Raising a lower bound with cutting planes, one fixed square at a time: one Ti–C π bond of Ti(CH)H with its Ti–C bond stretched to 3.40 Å

Ti(CH)H, linear at the metal, with its Ti–C bond stretched from 1.73 to 3.40 Å. We keep 2 electrons in 2 atom-centred combinations of RHF/def2-SVP orbitals, and freeze the other 28. They are 1 = dxz(Ti), 2 = px(C).

Let a_p and b_p remove an up and a down electron from orbital p, and E_pq = a_p†a_q + b_p†b_q. Then H = Σ h_pq E_pq + ½ Σ (pq|rs) (E_pq E_rs − δ_qr E_ps) is defined by these rounded integrals, with h_pq = h_qp and (pq|rs) = (qp|rs) = (rs|pq). Any others are set to zero. That can drop small repulsion integrals. With that and the rounding, this H is only a model of the active space. Energies are in millihartree.
h11 = −575, h22 = −413, h12 = 9
(11|11) = 575, (11|22) = 165, (22|22) = 556
(12|12) = 2
(11|12) = 11, (22|12) = 17

E₀ is the lowest energy of this finite-basis H for N↑ = 1 up and N↓ = 1 down electrons. Write u_p = a_p†a_p and d_p = b_p†b_p for the occupations. ⟨H⟩ is linear in the moments, the expectation values of normal-ordered products, which make up the reduced density matrices (RDMs). As H is real, we can take the state to be real, so that a product and its adjoint have the same moment. We also average every state over exchanging up and down, so that ⟨d1⟩ = ⟨u1⟩ and so on. Minimizing ⟨H⟩ over all values of the moments that meet a chosen set of necessary conditions is a semidefinite program, and gives a lower bound (the variational 2-RDM method, or bootstrap).

The N-representability conditions that we impose are:
- Sum rules: ⟨(N↑ − 1)X⟩ = ⟨(N↓ − 1)X⟩ = 0, where X is 1, a_p†a_q or b_p†b_q.
- Box bounds: a product of occupations has a moment between 0 and 1, and any other moment is within ±0.5.
- ⟨A†A⟩ ≥ 0 for each single operator A that is a product of one or two creators or annihilators.
- The square O†O has ⟨O†O⟩ ≥ 0 for every real combination O of the operators in a chosen basis, so that their moment matrix ⟨A†B⟩ is positive semidefinite. It has a block for each way of changing N↑ and N↓, up to exchanging them: a†a (with b†b and 1), a†b, aa, ba, a†a†, a†b†, a and a†. Complete blocks give the P (pair), Q (hole pair) and G (particle–hole) conditions. With only two electrons, P alone would already be exact.

This H is small enough to diagonalize, so we do that first. To make a trial state, we take the main kets of the exact lowest state, and optimize and round their amplitudes. This trial state, which we don't normalize, gives an upper bound. In its kets, pq creates the singlet pair a_p†b_q† + a_q†b_p†, and pp creates a_p†b_p†.
ψ = 50|12⟩ − 8|11⟩ − 5|22⟩
Its energy is U ≈ −826.565, and its correlation energy, counted from the determinant of its most occupied natural orbitals, is 156. The orbitals hold 1.01 and 0.99 electrons. By the gap we mean U minus the lower bound, and by a gain or loss a rise or fall of the lower bound. We also solve with complete blocks beforehand, and use that bound and E₀ to judge our progress and decide when to stop.

We start with an empty basis. The bound is then −879.0.

Instead of enlarging the basis, we now add cutting planes: single conditions ⟨O†O⟩ ≥ 0, in which O has up to 4 terms with fixed coefficients. The problem is then a linear program. The most violated cut on a few operators is the lowest eigenvector of their moment matrix at the minimizer. We also try 1 − θ times that matrix plus θ times the trial state's, which favours an O that nearly annihilates ψ. The eigenvectors are scaled and rounded to integers.

If the square averages to −v at the minimizer and to s in ψ, then moving the minimizer a fraction v/(v + s) of the way to ψ satisfies the cut. So its gain has the ceiling gap × v/(v + s). At each step we search all the operators, in the basis or not, for small sets that give a violated cut, and shortlist up to ten by cheap estimates that use ψ. We make their cuts for θ = 0, 0.5, 0.8 and 0.95, and discard any that the minimizer satisfies. We try the rest by solving again, and keep the best. Those that we show or work through are picked afterwards: the winner, and a random sample that favours cuts from the same set. Choices are made before rounding, and ties or very near ties are broken arbitrarily. Gains, losses and computed bounds follow from the rounded gaps, so a very small gain or loss shows as zero. Moments, matrix entries, weights and other diagnostics are each rounded from unrounded values, so they can disagree in the last digits, or show as zero when small. Numbers are computed in floating point unless they are called proved. Proved bounds are rounded outwards, and the windows between them come from the printed numbers, as do percentages. By the minimizer we mean the optimal moments, taken near their analytic centre if they aren't unique.

The dual solution is a certificate: it writes ⟨H⟩ as the bound plus nonnegative terms, such as weighted squares. A term's slack is its value in ψ, so the slacks add up to the gap and show where the bound, or ψ, falls short. In a tight certificate, an operator's square can therefore have a large weight only if the operator nearly annihilates ψ. A certificate's split into squares isn't unique, so squares that we quote in different places can come from different splits.

Step 1. The gap is 52.4. We try 24 cuts, and show 7.
The minimizer has ⟨a1†b2†b1a2⟩ = −0.5 (0.49 in ψ; coefficient 4 in ⟨H⟩, counting every term with this moment) and ⟨d2a1†a2⟩ = −0.5 (−0.05 in ψ; coefficient 68 in ⟨H⟩). For A = a1†b1, B = a1†b2 and C = a2†b2,
⟨A†A⟩ = ⟨u1⟩ − ⟨u1d1⟩ = 0.5
⟨A†B⟩ = ⟨a1†a2⟩ − ⟨d1a1†a2⟩ = −0.5, ⟨B†B⟩ = ⟨u2⟩ − ⟨u1d2⟩ = 0
⟨A†C⟩ = −⟨a1†b2†b1a2⟩ = 0.5, ⟨B†C⟩ = −⟨d2a1†a2⟩ = 0.5, ⟨C†C⟩ = ⟨u2⟩ − ⟨u2d2⟩ = 0.5
In ψ, these entries are 0.49; −0.05, 0.005; −0.49, 0.05, 0.49.
θ | O | ⟨O†O⟩ | in ψ | ceiling | gain
0 | A + B − C | −2.0 | 1.8 | 27.6 | 4.0
0.5 | 2B + A − C | −4.0 | 1.6 | 37 | 10.0
0.8 | 5B + A − C | −10 | 1.1 | 47 | 12.0
0.95 | 11B + A − C | −22 | 0.4 | 51 | 12.0
0 | a1†a2 + a2†a1 + b2†b1 + d2 | −3.0 | 2.5 | 28.6 | 6.0
0.95 | 6 a1†b2 − 5 a2†b1 + a1†b1 − a2†b2 | −42 | 0.2 | 52 | 2.8
0.5 | 3 a1†b1† + 2 a2†b2† − a1†b2† − a2†b1† | −12 | 0.9 | 49 | 4.0
We keep the square of 5 a1†b2 + a1†b1 − a2†b2. To see why a1†b2 and a2†b2 go together, note that a1†b2|22⟩ = −a2†b2|12⟩. These kets have amplitudes −5 and 50 in ψ, so they cancel in a1†b2 − 0.1 a2†b2. Its square averages to 0 in ψ, against 0.0049 for a1†b2 alone.

Step 2. The gap is 40.4. We try 14 cuts, and show 7.
The minimizer has ⟨a1†a2⟩ = −0.5 (−0.13 in ψ; coefficient 36 in ⟨H⟩). For A = a2†b1 and B = a2†b2,
⟨A†A⟩ = ⟨u1⟩ − ⟨u1d2⟩ = 0
⟨A†B⟩ = ⟨a1†a2⟩ − ⟨d2a1†a2⟩ = −0.5, ⟨B†B⟩ = ⟨u2⟩ − ⟨u2d2⟩ = 0.5
In ψ, these entries are 0.0126; −0.0786, 0.49.
θ | O | ⟨O†O⟩ | in ψ | ceiling | gain
0 | 2A + B | −1.5 | 0.23 | 35 | 23.6
0.8 | 3A + B | −2.5 | 0.13 | 38 | 26.9
0.95 | 5A + B | −4.5 | 0.02 | 40 | 29.6
0.95 | 3 a1†b2 − 3 a2†b1 + a1†b1 | −11 | <0.1 | 40 | 2.5
0.5 | a1†b2 − a2†b1 | −1.0 | 0.03 | 39 | 2.0
0.95 | 3 a1†b1† + 3 a2†b2† − a1†b2† | −11 | <0.1 | 40 | 2.5
0.95 | 5 a2†b2† − a1†b2† | −4.5 | 0.02 | 40 | 29.6
We keep the square of 5 a2†b1 + a2†b2. Note that a2†b1|11⟩ = a2†b2|12⟩. These kets have amplitudes −8 and 50 in ψ, so they cancel in a2†b1 + 0.16 a2†b2. Its square averages to 0 in ψ, against 0.013 for a2†b1 alone.

Step 3. The gap is 10.83. We try 12 cuts, and show 6.
The minimizer has ⟨d2a1†a2⟩ = −0.10 (−0.05 in ψ; coefficient 68 in ⟨H⟩) and ⟨u1d2⟩ = 0.5 (0.491 in ψ). For A = a1†b2 and B = a2†b2,
⟨A†A⟩ = ⟨u2⟩ − ⟨u1d2⟩ = 0
⟨A†B⟩ = −⟨d2a1†a2⟩ = 0.100, ⟨B†B⟩ = ⟨u2⟩ − ⟨u2d2⟩ = 0.5
In ψ, these entries are 0.00491; 0.0491, 0.491.
θ | O | ⟨O†O⟩ | in ψ | ceiling | gain
0 | 5A − B | −0.50 | 0.12 | 8.7 | 3.20
0.5 | 6A − B | −0.70 | 0.079 | 9.7 | 3.73
0.8 | 8A − B | −1.1 | 0.02 | 10.6 | 4.40
0.95 | 9A − B | −1.3 | <0.01 | 10.8 | 4.62
0.95 | a1†b2 − a2†b1 | −1.0 | 0.03 | 10.5 | 2.00
0.8 | a1†b1† + a2†b2† | −1.0 | 0.03 | 10.5 | 2.00
We keep the square of 9 a1†b2 − a2†b2.

Step 4. The gap is 6.21. We try 11 cuts, and show 3.
Terms with most slack, taking at most one from each block: the square of a1†b2 + 0.2 a1†b1 − 0.2 a2†b2 with weight 50 has 2.2; 4.0(0.5 + ⟨a1†b1†b2a2⟩) has 2.0.
The minimizer has ⟨a1†b1†b2a2⟩ = −0.5 (0.01 in ψ; coefficient 4 in ⟨H⟩). For A = a1†b2 and B = a2†b1,
⟨A†A⟩ = ⟨u2⟩ − ⟨u1d2⟩ = 0
⟨A†B⟩ = −⟨a1†b1†b2a2⟩ = 0.5, ⟨B†B⟩ = ⟨u1⟩ − ⟨u1d2⟩ = 0
In ψ, these entries are 0.00; −0.01, 0.01.
θ | O | ⟨O†O⟩ | in ψ | ceiling | gain
0 | A − B | −1.0 | 0.03 | 6.0 | 2.00
0.5 | 12 a1†b2 + a1†b1 | −0.17 | 0.020 | 5.6 | 0.44
0 | b1a1 + b2a2 | −1.0 | 0.03 | 6.0 | 2.00
We keep the square of a1†b2 − a2†b1.

Step 5. The gap is 4.21. We try 24 cuts, and show 8.
Terms with most slack: the square of a1†b2 + 0.2 a1†b1 − 0.2 a2†b2 with weight 50 has 2.2.
The minimizer has ⟨u1d2⟩ = 0.5 (0.491 in ψ). For A = a1†b2 and B = a2†b2,
⟨A†A⟩ = ⟨u2⟩ − ⟨u1d2⟩ = 0
⟨A†B⟩ = −⟨d2a1†a2⟩ = 0.0278, ⟨B†B⟩ = ⟨u2⟩ − ⟨u2d2⟩ = 0.5
In ψ, these entries are 0.00491; 0.0491, 0.491.
θ | O | ⟨O†O⟩ | in ψ | ceiling | gain
0 | 15A − B | −0.33 | 0.12 | 3.1 | 0.71
0.5 | 12A − B | −0.17 | 0.020 | 3.8 | 0.44
0.8 | 11A − B | −0.11 | 0.005 | 4.0 | 0.32
0.95 | 31A − 3B | −0.67 | 0.005 | 4.2 | 0.23
0.8 | 11 b2a2 + b2a1 | −0.11 | 0.005 | 4.0 | 0.32
0.95 | 31 a1†b1† − 3 a1†b2† | −0.67 | 0.005 | 4.2 | 0.23
0.95 | 9 a2†b2† + 5 a1†b1† − a1†b2† − a2†b1† | −1.8 | <0.01 | 4.2 | 0.08
0 | 15 a1†b1† − a2†b1† | −0.33 | 0.12 | 3.1 | 0.71
We keep the square of 15 a1†b2 − a2†b2.

Step 6. The gap is 3.50. We try 19 cuts, and show 8.
The minimizer has ⟨a1†b2†b1a2⟩ = −0.33 (0.49 in ψ; coefficient 4 in ⟨H⟩). For A = a2†b1, B = a1†b1 and C = a2†b2,
⟨A†A⟩ = ⟨u1⟩ − ⟨u1d2⟩ = 0
⟨A†B⟩ = −⟨d1a1†a2⟩ = 0.050, ⟨B†B⟩ = ⟨u1⟩ − ⟨u1d1⟩ = 0.5
⟨A†C⟩ = ⟨a1†a2⟩ − ⟨d2a1†a2⟩ = −0.050, ⟨B†C⟩ = −⟨a1†b2†b1a2⟩ = 0.333, ⟨C†C⟩ = ⟨u2⟩ − ⟨u2d2⟩ = 0.5
In ψ, these entries are 0.0126; 0.0786, 0.49; −0.0786, −0.491, 0.49.
θ | O | ⟨O†O⟩ | in ψ | ceiling | gain
0 | 4A − B + C | −0.47 | 0.91 | 1.19 | 0.11
0.5 | 8A − B + C | −1.3 | 0.25 | 2.94 | 1.70
0.8 | 11A − B + C | −1.9 | 0.03 | 3.4 | 2.64
0.95 | 12A − B + C | −2.1 | <0.01 | 3.5 | 2.76
0 | 9 a2†b1 − a1†b1 | −0.40 | 0.10 | 2.80 | 0.58
0 | 9 a2†b1 + a2†b2 | −0.40 | 0.10 | 2.80 | 0.58
0.95 | 13 b1a1 + 2 b2a1 | −0.60 | 0.003 | 3.5 | 0.80
0.8 | 7 b1a1 + b1a2 | −0.20 | 0.007 | 3.4 | 0.75
We keep the square of 12 a2†b1 − a1†b1 + a2†b2. Note that a2†b1|11⟩ = −a1†b1|12⟩. These kets have amplitudes −8 and 50 in ψ, so they cancel in a2†b1 − 0.16 a1†b1. Its square averages to 0 in ψ, against 0.013 for a2†b1 alone.

Step 7. The gap is 0.735. We try 13 cuts, and show 6.
Terms with most slack: the square of a1†b2 + 0.2 a1†b1 − 0.2 a2†b2 with weight 8.3 has 0.37; the square of a1†b2 − 0.07 a2†b2 with weight 272 has 0.15.
The minimizer has ⟨d1a1†a2⟩ = −0.02 (−0.08 in ψ; coefficient 44 in ⟨H⟩) and ⟨u1d2⟩ = 0.498 (0.491 in ψ). For A = a1†b2 and B = a1†b1,
⟨A†A⟩ = ⟨u2⟩ − ⟨u1d2⟩ = 0.00369
⟨A†B⟩ = ⟨a1†a2⟩ − ⟨d1a1†a2⟩ = −0.04428, ⟨B†B⟩ = ⟨u1⟩ − ⟨u1d1⟩ = 0.49815
In ψ, these entries are 0.00491; −0.0491, 0.491.
θ | O | ⟨O†O⟩ | in ψ | ceiling | gain
0 | 11A + B | −0.030 | 0.0049 | 0.63 | 0.123
0.8 | 10A + B | −0.018 | 0 | 0.74 | 0.068
0.95 | 10 a1†b2 − a2†b2 | −0.018 | 0 | 0.74 | 0.068
0 | 11 b2a2 + b2a1 | −0.030 | 0.0049 | 0.63 | 0.123
0 | 11 a1†b1† − a1†b2† | −0.030 | 0.0049 | 0.63 | 0.123
0.95 | 10 a1†b1† − a2†b1† | −0.018 | 0 | 0.74 | 0.068
We keep the square of 11 a1†b2 + a1†b1. Note that a1†b2|22⟩ = a1†b1|12⟩. These kets have amplitudes −5 and 50 in ψ, so they cancel in a1†b2 + 0.1 a1†b1. Its square averages to 0 in ψ, against 0.0049 for a1†b2 alone.

Step 8. The gap is 0.612. We try 18 cuts, and show 7.
The minimizer has ⟨a1†b2†b1a2⟩ = −0.14 (0.49 in ψ; coefficient 4 in ⟨H⟩) and ⟨d1a1†a2⟩ = −0.01 (−0.08 in ψ; coefficient 44 in ⟨H⟩). For A = a1†b2, B = a1†b1 and C = a2†b2,
⟨A†A⟩ = ⟨u2⟩ − ⟨u1d2⟩ = 0.0030
⟨A†B⟩ = ⟨a1†a2⟩ − ⟨d1a1†a2⟩ = −0.0393, ⟨B†B⟩ = ⟨u1⟩ − ⟨u1d1⟩ = 0.50
⟨A†C⟩ = −⟨d2a1†a2⟩ = 0.0393, ⟨B†C⟩ = −⟨a1†b2†b1a2⟩ = 0.144, ⟨C†C⟩ = ⟨u2⟩ − ⟨u2d2⟩ = 0.50
In ψ, these entries are 0.0049; −0.049, 0.49; 0.049, −0.49, 0.49.
θ | O | ⟨O†O⟩ | in ψ | ceiling | gain
0 | 8A + B − C | −0.35 | 0.71 | 0.202 | 0.118
0.5 | 14A + B − C | −0.90 | 0.18 | 0.51 | 0.299
0.8 | 17A + B − C | −1.1 | 0.04 | 0.59 | 0.362
0.95 | 19A + B − C | −1.2 | <0.01 | 0.61 | 0.395
0.5 | 8 a1†b2 − 6 a2†b1 + a1†b1 − a2†b2 | −0.85 | 0.028 | 0.59 | 0.035
0.8 | 17 b2a2 + b2a1 + b1a2 | −1.1 | 0.04 | 0.59 | 0.362
0 | 6 a1†b1† + 4 a2†b2† − a1†b2† − a2†b1† | −0.43 | 0.28 | 0.37 | 0.036
We keep the square of 19 a1†b2 + a1†b1 − a2†b2.

Step 9. The gap is 0.217. We try 23 cuts, and show 7.
The minimizer has ⟨u1d2⟩ = 0.498 (0.491 in ψ) and ⟨u1⟩ = 0.498 (0.504 in ψ). For A = a2†b1 and B = a1†b1,
⟨A†A⟩ = ⟨u1⟩ − ⟨u1d2⟩ = 0
⟨A†B⟩ = −⟨d1a1†a2⟩ = 0.039464, ⟨B†B⟩ = ⟨u1⟩ − ⟨u1d1⟩ = 0.4985
In ψ, these entries are 0.012576; 0.07860, 0.49126.
θ | O | ⟨O†O⟩ | in ψ | ceiling | gain
0 | 11A − B | −0.37 | 0.28 | 0.124 | 0.065
0.5 | 8A − B | −0.13 | 0.039 | 0.167 | 0.080
0.8 | 7A − B | −0.054 | 0.0071 | 0.192 | 0.075
0.95 | 32A − 5B | −0.17 | 0.007 | 0.208 | 0.018
0.8 | 4 a1†b2 − 4 a2†b1 + a1†b1 | −0.13 | 0.001 | 0.215 | 0.016
0 | 11 a2†b1 + a2†b2 | −0.37 | 0.28 | 0.124 | 0.065
0 | 11 b1a1 + b1a2 | −0.37 | 0.28 | 0.124 | 0.065
We keep the square of 8 a2†b1 − a1†b1.

Step 10. The gap is 0.137. We try 5 cuts.
Terms with most slack: the square of a1†b2 − a2†b1 with weight 2.0 has 0.066; the square of a1†b2 − 0.07 a2†b2 with weight 50 has 0.027.
The minimizer has ⟨a1†b1†b2a2⟩ = −0.006 (0.008 in ψ; coefficient 4 in ⟨H⟩). For A = a1†b2, B = a2†b1 and C = a1†b1,
⟨A†A⟩ = ⟨u2⟩ − ⟨u1d2⟩ = 0.003
⟨A†B⟩ = −⟨a1†b1†b2a2⟩ = 0.0056, ⟨B†B⟩ = ⟨u1⟩ − ⟨u1d2⟩ = 0.008
⟨A†C⟩ = ⟨a1†a2⟩ − ⟨d1a1†a2⟩ = −0.039, ⟨B†C⟩ = −⟨d1a1†a2⟩ = 0.064, ⟨C†C⟩ = ⟨u1⟩ − ⟨u1d1⟩ = 0.494
In ψ, these entries are 0.0049; −0.00786, 0.0126; −0.049, 0.0786, 0.49.
θ | O | ⟨O†O⟩ | in ψ | ceiling | gain
0 | 4A − 4B + C | −0.33 | 0.001 | 0.137 | 0.041
0.5 | 4 a1†b2 − 4 a2†b1 − a2†b2 | −0.33 | 0.001 | 0.137 | 0.041
0.95 | 4 b1a1 + 4 b2a2 + b2a1 | −0.33 | 0.001 | 0.137 | 0.041
0.95 | 4 b1a1 + 4 b2a2 + b1a2 | −0.33 | 0.001 | 0.137 | 0.041
0.8 | 4 a1†b1† + 4 a2†b2† − a1†b2† | −0.33 | 0.001 | 0.137 | 0.041
We keep the square of 4 a1†b2 − 4 a2†b1 + a1†b1.

Step 11. The gap is 0.096. We try 16 cuts, and show 7.
Terms with most slack: the square of a1†b2 − 0.07 a2†b2 with weight 88 has 0.048; the square of a2†b1 − 0.12 a1†b1 with weight 51 has 0.030; the square of a1†b2 + 0.09 a1†b1 with weight 244 has 0.010.
The minimizer has ⟨u1d2⟩ = 0.4944 (0.4913 in ψ) and ⟨d2a1†a2⟩ = −0.039 (−0.049 in ψ; coefficient 68 in ⟨H⟩). For A = a2†b1, B = a1†b1 and C = a2†b2,
⟨A†A⟩ = ⟨u1⟩ − ⟨u1d2⟩ = 0.00824
⟨A†B⟩ = −⟨d1a1†a2⟩ = 0.06386, ⟨B†B⟩ = ⟨u1⟩ − ⟨u1d1⟩ = 0.4944
⟨A†C⟩ = ⟨a1†a2⟩ − ⟨d2a1†a2⟩ = −0.06386, ⟨B†C⟩ = −⟨a1†b2†b1a2⟩ = −0.445, ⟨C†C⟩ = ⟨u2⟩ − ⟨u2d2⟩ = 0.4944
In ψ, these entries are 0.0125761; 0.078601, 0.49126; −0.078601, −0.49126, 0.49126.
θ | O | ⟨O†O⟩ | in ψ | ceiling | gain
0 | 14A − B + C | −0.082 | 0.028 | 0.072 | 0.037
0.5 | 27A − 2B + 2C | −0.27 | 0.050 | 0.081 | 0.043
0.8 | 13A − B + C | −0.049 | 0.0031 | 0.090 | 0.048
0.95 | 38A − 3B + 3C | −0.31 | 0.003 | 0.095 | 0.052
0 | 13 a1†b2 − a2†b2 | −0.012 | 0.044 | 0.021 | 0.011
0.8 | 13 b1a1 + b2a1 + b1a2 | −0.049 | 0.0031 | 0.090 | 0.048
0.95 | 38 a2†b2† − 3 a1†b2† − 3 a2†b1† | −0.31 | 0.003 | 0.095 | 0.052
We keep the square of 38 a2†b1 − 3 a1†b1 + 3 a2†b2.

With 11 cuts, the bound is −826.609 and the gap is 0.044. We stop here, because the gap meets our target of 0.069. We did try 15 more cuts, which would have gained up to 0.026, but we leave them out. These are the cuts' weights in the final certificate, and what each is now worth:
step | gain when added | weight now | loss if removed now
1 | 12.0 | 0 | 0.000
2 | 29.6 | 0 | 0.000
3 | 4.62 | 0 | 0.000
4 | 2.00 | 0 | 0.000
5 | 0.71 | 0.22 | 0.039
6 | 2.76 | 0.070 | 0.003
7 | 0.123 | 2.9 | 0.069
8 | 0.395 | 0.44 | 0.515
9 | 0.080 | 0 | 0.000
10 | 0.041 | 0.12 | 0.053
11 | 0.052 | 0.17 | 0.052
Putting the cuts' terms into the basis instead (4 more operators), so that the solver can choose the coefficients, leaves a gap of 0.014.

For comparison, we can always take the most violated cut that we find, with θ = 0. That gives these cuts and gaps: 2 a1†b2 + a1†b1 − a2†b1 − a2†b2 → 44.4; 2 a1†b2 + 2 a2†b1 + a1†b1 → 37.6; 3 a1†a2 + 3 d1 + 2 u1 − 2 u2 → 26.88; 3 a1†b2 + a1†b1 → 20.65; a1†b2 + a2†b1 → 20.17; 4 a2†b1 − a1†b1 + a2†b2 → 13.93; a1†a2 − a2†a1 − b1†b2 + b2†b1 → 13.10; 3 a2†b1 − 2 a1†b2 − a1†b1 → 7.77; 5 a1†b2 + a1†b1 − a2†b2 → 5.99; 9 a1†b2 + a1†b1 − a2†b2 → 4.49. After as many cuts, the search above had 0.096.

Completing every block, which gives all of P, Q and G, would leave a gap of 0.014. Adding the T1 and T2 conditions as well, ⟨O†O + OO†⟩ ≥ 0 for every cubic O, would leave 0.014.

For a proof in whole numbers, we take the conditions that we chose, and leave out operators or split blocks wherever that loses little. We then search for whole numbers near their sum-of-squares certificate for 400⟨H⟩, by lattice reduction and simulated annealing, having found nothing good enough for 20⟨H⟩, 40⟨H⟩ or 100⟨H⟩.

Single squares, with |O|² = O†O: 1160|11 a1†b2 + a1†b1|² + 82|15 a1†b2 − a2†b2|² + 41|12 a2†b1 − a1†b1 + a2†b2|² + 174|19 a1†b2 + a1†b1 − a2†b2|² + 50|4 a1†b2 − 4 a2†b1 + a1†b1|² + 65|38 a2†b1 − 3 a1†b1 + 3 a2†b2|²
Sum rules: (N↑ − 1)(−330646 − 3722249 u1 + 231928 d1 + 33932 b1†b2 + 223060 d2)
Subtract the averages of all these from 400⟨H⟩. For example, these coefficients of 400⟨H⟩ split as follows:
⟨u1⟩: −460000 = 102574 (single squares) − 562574 (sum rules)
⟨a1†a2⟩: 14400 = 48336 (single squares) − 33932 (sum rules) − 4 (remainder)
⟨u2⟩: −330400 = 223306 (single squares) − 553706 (sum rules)
⟨d1a1†a2⟩: 17600 = −16328 (single squares) + 33932 (sum rules) − 4 (remainder)
⟨u1d2⟩: 132000 = −322988 (single squares) + 454988 (sum rules)
⟨a1†b2†b1a2⟩: 1600 = 1600 (single squares)
⟨a1†b1†b2a2⟩: 1600 = 1600 (single squares)
⟨d2a1†a2⟩: 27200 = −6732 (single squares) + 33932 (sum rules)
The remainder is −330646 + 3852649⟨u1u2⟩ + 82⟨u1d1⟩ + 222⟨u2d2⟩ − 4⟨a1†a2⟩ − 4⟨d1a1†a2⟩, which by the box bounds is at least −330650.
So E₀ ≥ −330650/400. The computed bound was −826.609, so this shorter proof gives up 0.016.

With the trial state, we have proved −826.625 ≤ E₀ ≤ −826.565, a window of 0.060, or 0.038% of ψ's correlation energy. Our earlier diagonalization gave E₀ ≈ −826.579, so the lower bound is off by 0.046 and the upper by 0.014.